Eleven spin-polarized electrons on Haldane's sphere at 2l = 49 with V₁ and V₃ repulsion

N = 11 spin-polarized electrons share the 50 orbitals of one Landau level on a sphere, a finite shell with l = 49/2. That is one flux quantum below the value 2l = 5 N − 5 of Laughlin's ν = 1/5 state. With n_m the number of pairs of angular momentum 2l − m (m odd), and Haldane's pseudopotentials V_m as coefficients,
H = n₁ + n₃.
Bound the ground-state energy E.

Bounds are rounded outwards (lower ones down, upper ones up). Gaps come from the printed numbers.

The 25 numbers n_m ≥ 0 sum to 55. Spread evenly over the pair states they give 8.53, the mean energy of all 3.7×10¹⁰ states. The occupations 10000000000111100000000000000000011111000000000001 of the L_z orbitals give E ≤ 3.02. An unrestricted determinant (0.3 s) gives E ≤ 1.84. Gaps to the best upper bound are given as shares of the 6.69 gained below that mean.

Minimizing ⟨H⟩ over mean n_m, under conditions that every state obeys, bounds E from below. The rank-k density multipole has the square G_k = 11 + 2 Σ R_k(m) n_m ≥ 0, where the 6j symbol in R_k(m) = 50(−1)^m{49/2 49/2 49−m; 49/2 49/2 k} makes it a polynomial in x = (49 − m)(50 − m)/1249.5 − 1: R₁ = x, R₂ = (2499 x² + 2 x − 833)/1664.
The G_k with k ≤ 28 leave the bound at the trivial 0. So does the full linear program, which leaves a gap of 28%.

For cubic O, O†O + OO† has no three-body part, so it constrains the n_m too. Its positivity for O = a†a†a† (T1: 69 blocks up to 8×8, 0.2 s) leaves the bound as it is. Adding O = a†a†a (T2: 73 blocks up to 25×25, 0.7 s) leaves the bound as it is. In all, 0.00 ≤ E ≤ 1.84. The lower bound doesn't even rule out a zero-energy state.

The mean n_m for m ≤ 19 at each optimum, and the structure factor from all the unrounded n_m (uncertified):
m | x | spread evenly | linear program | best trial
1 | 0.88 | 4.36 | 0 | 0.15
3 | 0.73 | 4.18 | 0 | 1.68
5 | 0.58 | 4.00 | 14.44 | 5.43
7 | 0.45 | 3.82 | 4.18 | 7.41
9 | 0.31 | 3.64 | 0.78 | 5.64
11 | 0.19 | 3.46 | 0 | 3.25
13 | 0.07 | 3.28 | 0 | 1.87
15 | −0.05 | 3.10 | 0 | 1.45
17 | −0.15 | 2.92 | 15.39 | 1.76
19 | −0.26 | 2.74 | 3.58 | 2.59
G_k/11 for k = 1, …, 12, linear program: 0, 0.57, 0, 0.73, 0, 1.24, 2.97, 1.35, 0.14, 0, 1.61, 0.30.
Best trial: 0.05, 0.13, 0.25, 0.41, 0.89, 2.28, 0.78, 0.81, 0.92, 0.96, 0.97, 1.11.

Adding ⟨H⟩ ≤ 1.84 and extremizing each quantity proves that every ground state has ⟨n₁⟩ ≤ 1.84, ⟨n₃⟩ ≤ 1.84, 1.76 ≤ ⟨G₆⟩ ≤ 40.67 and G₁ ≤ 17.1. As L(L + 1) = 624.75 G₁, its angular momentum is L ≤ 205/2, out of a possible 429/2.